Saturation field of competing exchange on a six-coordinated hexagonal net, J = (1, 1, −1)

Spins 1/2 sit on an infinite six-coordinated hexagonal net. Its 3D cell has six sites (A1 to A6), and A5(1,0,0) is A5 shifted by (1,0,0) cells. Each cell's 18 bonds form three symmetry classes:
class 1, J₁ = 1: A1–A5(1,0,0), A1–A5(1,0,−1), A2–A6, A2–A6(0,0,−1), A3–A4, A3–A4(0,0,−1) (making chains)
class 2, J₂ = 1: A1–A2, A1–A3(1,1,0), A2–A3(1,1,0), A4–A5(1,1,0), A4–A6(1,0,0), A5–A6(0,−1,0) (making triangles)
class 3, J₃ = −1: A1–A2(0,−1,0), A1–A3, A2–A3(0,1,0), A4–A5, A4–A6, A5–A6 (making triangles)
H = Σ J Sᵢ·Sⱼ − h Σ Sᶻᵢ counts each bond once, with ħ = 1. Bound h*, the least h at which the fully polarized state is a ground state.

Bounds are rounded outwards (lower ones down, upper ones up), and a tiny safety margin can shift even round values. Gaps and percentages come from the printed bounds.

Let p₁, p₂, p₃ average the singlet projector Π = 1/4 − S·S by class, and n average ν = 1/2 − Sᶻ. A cell's energy exceeds the polarized state's by −6p₁ − 6p₂ + 6p₃ + 6hn. Since 0 ≤ Πᵢⱼ ≤ νᵢ + νⱼ, and the antiferromagnetic couplings sum to 4 at A1, h* ≤ 4.

Give a magnon, or one flipped spin, the amplitudes u = −6, 2, −5, 5, 6, 2 on A1, A2, A3, A4, A5, A6, changing sign with each step along the second axis. A bond's Π is then (Δu)²/2, and by class Σ(Δu)² is 2 × 10² + 2 × 12² = 488, 2 × 3² + 2 × 8² + 2 × 11² = 388 and 2 × 1² + 2 × 3² + 2 × 4² = 52. So h* ≥ (488 + 388 − 52)/(2 × 130) = 206/65 > 3.169.

Each of these optimized states lies below the polarized one for h under its entry, by interval arithmetic.
state | h* ≥
one magnon, with Bloch phases (0°, 180°, 0°) per cell | 3.170
24 unentangled spins, repeated by (2,0,0) (0,2,0) (0,0,1), with n = 0.06 | 2.961
two 12-site clusters, repeated by (2,2,0) (1,0,1) (1,0,−1), with n = 0.06 | 2.964
two 12-site clusters joined by six 4-site gates, repeated by (2,2,0) (1,0,1) (1,0,−1), with n = 0.07 | 2.969
A search for compact bound states of two, three or four magnons found none that beats one magnon.

Spread the coefficients of −6p₁ − 6p₂ + 6p₃ + 6hn over a cluster to make an operator W, perhaps with added terms whose weights cancel over equivalent places. If W ≥ 0, then summing its symmetry copies shows that no state lies below the polarized one, so h* ≤ h. Here are five of 38 clusters tried with tuned weights, each the best trade-off of bound and simplicity in its size range, except IV, picked as a weaker contrast:
I, a class-2 bond with five of its nine neighbours: A1, A2, A3(1,1,0), A3, A2(0,−1,0), A6, A6(0,0,−1)
II, a class-2 bond with five of its nine neighbours and two further sites: A1, A2, A3(1,1,0), A3, A2(0,−1,0), A6, A6(0,0,−1), A4, A4(0,0,−1)
III, a hexagon with six of its 20 neighbours: A1, A2, A1(0,1,0), A5(1,1,0), A6(1,0,0), A5(1,0,0), A4, A3(1,1,0), A6, A2(1,0,0), A3, A4(1,1,0)
IV, a class-3 triangle with nine of its twelve neighbours: A1, A3, A2(0,−1,0), A2, A3(1,0,0), A1(−1,−1,0), A4, A4(0,0,−1), A5(1,0,0), A6(0,−1,0), A5(1,0,−1), A6(0,−1,−1)
V, A1 with its six neighbours and seven further sites: A1, A2(0,−1,0), A3, A3(1,1,0), A2, A3(1,0,0), A1(0,−1,0), A5(1,0,0), A5(1,0,−1), A2(1,0,0), A6(1,0,0), A6(1,0,−1), A4(1,0,0), A4(1,0,−1)
The table has the best h at which a search by Newton's method certified each, to 0.001, with the number of free weights in brackets.
cluster | sites | equal weights | tuned weights | added pair terms | added three-site terms | gap relative to 3.170 | seconds
I | 7 | 7.324 | 3.501 (9) | 3.501 (17) | 3.501 (21) | 10% | 2
II | 9 | 6.475 | 3.233 (12) | 3.216 (30) | 3.216 (49) | 1.5% | 2
III | 12 | 3.792 | 3.233 (1) | none free | not run | 2.0% | 3
IV | 12 | 5.562 | 4.001 (2) | 3.410 (6) | not run | 7.6% | 5
V | 14 | 5.689 | 3.222 (23) | not run | not run | 1.6% | 18

At h = 3.24, number the sites of II from 1 to 9 and share out these weights evenly:
Π, class 1, total −6: −3 over 2–6, 2–7; −3 over 4–8, 4–9
Π, class 2, total −6: −3.155 over 1–2; −1.423 over 1–3; −1.422 over 2–3
Π, class 3, total 6: 3 over 1–4; 0 over 1–5; 0 over 4–5; 3 over 6–8, 7–9
ν, total 19.44: 3.237 over 1; 6.237 over 2; 2.139 over 3; 2.604 over 4; 0.005 over 5; 2.609 over 6, 7; 2.609 over 8, 9
With 1 to 6 flipped spins, W's lowest levels are 0.0050, 0.010, 0.11, 0.72, 1.4, 2.1, and no other sector of flipped spins goes below the least of them. Interval Cholesky factorization proves W ≥ 0.0049 outside the polarized state, where it vanishes, so h* ≤ 3.24. The table's 3.233 comes from a separate certificate at that h, with the weights tuned to seven decimals.

The best upper bound is the table's entry for II with added pair terms, whose certificate isn't printed. So 3.170 ≤ h* ≤ 3.216. Cluster II closes 94% of the distance from 4 to 3.170. No state tried beats the single magnon's 3.170, but the bounds leave room for one.